What does it cost to align the spins of Rn⁷⁵⁺?

Rn⁷⁵⁺ (sodium-like radon) has 11 electrons and a fixed nucleus, with H = Σᵢ(−½∇ᵢ² − 86/rᵢ) + W (continuum, nonrelativistic, atomic units), where W sums 1/rᵢⱼ over 55 pairs. Bound the lowest energy E(S) at total spin S = 1/2, 3/2, 5/2, 7/2, 9/2 and 11/2, and compare it with the ground state's, E₀.

Bounds, including those on the percentage cost of full polarization, are rounded outwards (lower ones down, upper ones up). Gaps and percentages come from the printed numbers.

The Hartree–Fock determinant [Ne] 3s ²S gives E₀ ≤ −14392. A multiplet of spin S or more has a component with 11/2 + S electrons up and 11/2 − S down, which fill levels separately. Without W, shell n holds n² of each at −3698/n²:

S | up, by shell | down, by shell | Σ 1/(2n²) | E(S) ≥
1/2 | 1 + 4 + 1 | 1 + 4 | 37/18 | −15203
3/2 | 1 + 4 + 2 | 1 + 3 | 143/72 | −14690
5/2 | 1 + 4 + 3 | 1 + 2 | 23/12 | −14176
7/2 | 1 + 4 + 4 | 1 + 1 | 133/72 | −13663
9/2 | 1 + 4 + 5 | 1 | 16/9 | −13149
11/2 | 1 + 4 + 6 | 0 | 4/3 | −9862

This already excludes S ≥ 5/2 for the ground state. Smearing the 11 electrons to Gaussians of width s lowers their repulsion, and their difference from a screening charge (charges q shaped like exp(−r²/a²)) has a positive Coulomb energy. Dropping that square gives Onsager's inequality W ≥ Σᵢu(rᵢ) − D, with u(r) = maxₛ[Σq erf(r/√(a² + s²))/r − 1/(√(2π)s)] and D = ΣΣqq′/√(π(a² + a′²)). That leaves independent electrons, whose lowest levels we add up. In −½∇² − 86/r + u with no condition on the spin, (q, a) = (1.7, 0.017), (6.2, 0.051), (3, 0.11) gives D ≤ 847.19 and, per electron, the lower bounds 1s² −3497.62, 2s² −801.95, 2p⁶ −788.48, 3s −342.24, so E₀ ≥ −13672.26 − 847.19 ≥ −14520.

Refitting the screening for each S, and taking a determinant of that spin, brackets each excitation energy:

S | determinant | E(S) ≤ | E(S) ≥ | E(S) − E₀
1/2 | [Ne] 3s | −14392 | −14520 | 0 to 128
3/2 | 1s² 2s² 2p⁵ 3s 3p | −13947 | −14067 | 325 to 573
5/2 | 1s² 2s² 2p⁴ 3s 3p² | −13499 | −13608 | 784 to 1021
7/2 | 1s² 2s² 2p³ 3s 3p³ | −13048 | −13146 | 1246 to 1472
9/2 | 1s² 2s 2p³ 3s 3p³ 3d | −12576 | −12664 | 1728 to 1944
11/2 | 1s 2s 2p³ 3s 3p³ 3d² | −9393 | −9450 | 4942 to 5127

Here are the certificates for four of these rows. For S = 1/2, (q, a) = (1.7, 0.017), (6.2, 0.051), (3, 0.11) and D ≤ 847.19 (the unrounded sum of self-energies near 67.8, 301, 32.6 and cross terms near 221, 51.7, 173). For S = 3/2, (q, a) = (1.8, 0.018), (5.6, 0.052), (3.5, 0.13) and D ≤ 768.82 (the unrounded sum of self-energies near 71.8, 241, 37.6 and cross terms near 207, 54.2, 158). For S = 7/2, (q, a) = (1.8, 0.018), (4.1, 0.052), (5, 0.14) and D ≤ 650.19 (the unrounded sum of self-energies near 71.8, 129, 71.2 and cross terms near 151, 71.9, 155). For S = 11/2, (q, a) = (1.3, 0.025), (3.7, 0.059), (6, 0.15) and D ≤ 513.28 (the unrounded sum of self-energies near 27.0, 92.6, 95.7 and cross terms near 84.7, 57.9, 155). Lower bounds on the filled levels:

subshell | S = 1/2 | S = 3/2 | S = 7/2 | S = 11/2
1s | 1↑ 1↓ −3497.62 | 1↑ 1↓ −3509.64 | 1↑ 1↓ −3529.74 | 1↑ −3567.33
2s | 1↑ 1↓ −801.95 | 1↑ 1↓ −808.04 | 1↑ 1↓ −818.16 | 1↑ −829.77
2p | 3↑ 3↓ −788.48 | 3↑ 2↓ −795.65 | 3↑ −807.75 | 3↑ −822.41
3s | 1↑ −342.24 | 1↑ −344.13 | 1↑ −347.21 | 1↑ −350.34
3p | empty | 1↑ −339.45 | 3↑ −343.05 | 3↑ −346.86
3d | empty | empty | empty | 2↑ −340.60

So E(1/2) ≥ −13672.26 − 847.19 ≥ −14520, E(3/2) ≥ −13297.19 − 768.82 ≥ −14067, E(7/2) ≥ −12495.41 − 650.19 ≥ −13146 and E(11/2) ≥ −8936.45 − 513.28 ≥ −9450. As −14067 > −14392, every ground state of Rn⁷⁵⁺ has S = 1/2. Between neighbouring rows the bounds prove E(1/2) < E(3/2), E(3/2) < E(5/2), E(5/2) < E(7/2), E(7/2) < E(9/2) and E(9/2) < E(11/2).

Each gap, split by evaluating the steps in the determinant, against its exchange energy X (uncertified):

S | gap | smearing loss | dropped square | the rest | X | gap/X
1/2 | 128 | 60 | 66 | 2 | 150 | 0.85
3/2 | 120 | 56 | 61 | 3 | 142 | 0.85
5/2 | 109 | 51 | 56 | 2 | 135 | 0.81
7/2 | 98 | 46 | 51 | 1 | 131 | 0.75
9/2 | 88 | 41 | 46 | 1 | 131 | 0.67
11/2 | 57 | 22 | 34 | 1 | 113 | 0.50

From S = 1/2 to 11/2 the antiparallel pairs, which no Fermi hole keeps apart, go from 30 to 0, and the smearing loss from 40% to 19% of X. Full polarization costs between 34.3% and 35.4% of the total binding energy.